The order of the low levels of BeHeH⁵⁺ (line, R = 2 bohr)

Two electrons move in the continuum around fixed nuclei: Be, H and He lie on a line in that order, with spacing R, where R = 2. In atomic units Ĥ = h₁ + h₂ + 1/r₁₂, with h = −∇²/2 − 4/r_Be − 1/r_H − 2/r_He. Energies omit the nuclear repulsion, 2/2 + 4/2 + 8/4 = 5. The point group is C∞v, of whose rotations about the z axis only multiples of 45° are used to sort the states. Levels are numbered 1¹Σ⁺, 2¹Σ⁺, … in each sector. How much of their order can be proved?

Bounds are rounded outwards (lower ones down, upper ones up). Gaps come from the printed numbers.

The states of h below −1.07 are counted by the eigenvalues above 1 of its Birman–Schwinger kernel. Expanding that in 1950 Sturmians, with a bound on the rest, shows that eigenvalue number 32 is at most 0.975, so there are only 31: 11×σ + 6×π + 3×δ + φ. Gaussian orbitals |i⟩ approximate those, and 2×π + 5×σ more allow for correlation. Bounds on their residuals prove h ≥ Σ eᵢ|i⟩⟨i| − 1.07(1 − P), where P projects on all 40. These are the main ones used below, with their radius about the centre of charge, their mean inverse distance from each kind of centre (which shows where they sit) and their e:

orbital | √⟨r²⟩ | ⟨1/r_Be⟩ | ⟨1/r_H⟩ | ⟨1/r_He⟩ | e
1σ | 1.49 | 4.00 | 0.50 | 0.25 | −9.015
2σ | 2.01 | 0.47 | 0.87 | 1.19 | −3.629
3σ | 1.99 | 0.62 | 0.76 | 1.13 | −3.414
1π | 1.83 | 1.00 | 0.49 | 0.26 | −2.973
4σ | 2.4 | 1.04 | 0.37 | 0.21 | −2.786
5σ | 1.7 | 0.71 | 0.98 | 0.61 | −2.490
2π | 2.2 | 0.45 | 0.59 | 0.45 | −2.106

Without repulsion a configuration has its bare energy, the sum of its e. A state with an electron outside P is only known to lie above −9.015 − 1.07 = −10.085, a ceiling on every bound from these orbitals. Bazley's projection restores part of the repulsion: by Cauchy–Schwarz, 1/r₁₂ is at least the operator that is (Q r₁₂ Q)⁻¹ on a set Q of configurations and 0 elsewhere, so that replacement lowers every level. Here Q holds all 1600 products, and the true Ĥ in the same space gives upper bounds (20 s). Each gap is relative to the level's distance below the one-electron ion at −9.001.

level | leading configuration (uncertified) | its bare energy | lower | upper | gap
1¹Σ⁺ | (1σ)² 98% | −9.015 − 9.015 = −18.030 | −15.900 | −15.643 | 3.9%
1³Σ⁺ | 1σ 2σ 79% | −9.015 − 3.629 = −12.644 | −12.320 | −12.303 | 0.51%
2¹Σ⁺ | 1σ 2σ 78% | −9.015 − 3.629 = −12.644 | −12.319 | −12.302 | 0.51%
2³Σ⁺ | 1σ 3σ 74% | −9.015 − 3.414 = −12.429 | −11.835 | −11.814 | 0.75%
3¹Σ⁺ | 1σ 3σ 70% | −9.015 − 3.414 = −12.429 | −11.797 | −11.765 | 1.2%
1³Π | 1σ 1π 91% | −9.015 − 2.973 = −11.988 | −11.179 | −11.145 | 1.6%
1¹Π | 1σ 1π 85% | −9.015 − 2.973 = −11.988 | −11.132 | −11.082 | 2.4%
3³Σ⁺ | 1σ 4σ 84% | −9.015 − 2.786 = −11.801 | −11.049 | −11.015 | 1.7%
4¹Σ⁺ | 1σ 4σ 81% | −9.015 − 2.786 = −11.801 | −10.969 | −10.896 | 3.9%
4³Σ⁺ | 1σ 5σ 78% | −9.015 − 2.490 = −11.505 | −10.886 | −10.851 | 1.9%
5¹Σ⁺ | 1σ 5σ 75% | −9.015 − 2.490 = −11.505 | −10.831 | −10.776 | 3.1%
2³Π | 1σ 2π 84% | −9.015 − 2.106 = −11.121 | −10.724 | −10.699 | 1.5%
2¹Π | 1σ 2π 77% | −9.015 − 2.106 = −11.121 | −10.712 | −10.680 | 1.9%

The same calculation puts every other level at −10.510 or above, so exactly 5·1 + 2·2 + 4·3 + 2·6 = 33 states lie lower, counting each level's spin and spatial degeneracy. The proved order is 1¹Σ⁺ < {1³Σ⁺, 2¹Σ⁺} < 2³Σ⁺ < 3¹Σ⁺ < 1³Π < 1¹Π < 3³Σ⁺ < 4¹Σ⁺ < 4³Σ⁺ < 5¹Σ⁺ < {2³Π, 2¹Π}, with overlapping enclosures in braces.

Separate Temple–Lehmann bounds with correlated Gaussians narrow 1¹Σ⁺ to [−15.65961797, −15.65961065], 1³Σ⁺ to [−12.304580, −12.304355], 2¹Σ⁺ to [−12.30314, −12.30297], 3¹Σ⁺ to [−11.76899, −11.76854] and 1³Π to [−11.15131, −11.15018]. That sharpens the order to 1¹Σ⁺ < 1³Σ⁺ < 2¹Σ⁺ < 2³Σ⁺ < 3¹Σ⁺ < 1³Π < 1¹Π < 3³Σ⁺ < 4¹Σ⁺ < 4³Σ⁺ < 5¹Σ⁺ < {2³Π, 2¹Π}.

Where one configuration makes up at least half of both a triplet and a singlet of the same symmetry, the best of these enclosures test Hund's rule. The means are those of the pure configuration in each spin:

configuration | levels | ⟨r₁₂⟩ | ⟨1/r₁₂⟩ | singlet − triplet | lower level
1σ 2σ | 1³Σ⁺, 2¹Σ⁺ | 2.93, 2.92 | 0.440, 0.471 | [0.001215, 0.001610] | triplet
1σ 3σ | 2³Σ⁺, 3¹Σ⁺ | 2.63, 2.60 | 0.552, 0.622 | [0.04501, 0.06646] | triplet
1σ 1π | 1³Π, 1¹Π | 1.34, 1.27 | 0.906, 1.04 | [0.01818, 0.06931] | triplet
1σ 4σ | 3³Σ⁺, 4¹Σ⁺ | 1.43, 1.39 | 0.837, 1.01 | [0.046, 0.153] | triplet
1σ 5σ | 4³Σ⁺, 5¹Σ⁺ | 2.22, 2.19 | 0.620, 0.712 | [0.020, 0.110] | triplet
1σ 2π | 2³Π, 2¹Π | 2.82, 2.81 | 0.433, 0.452 | [−0.013, 0.044] | undecided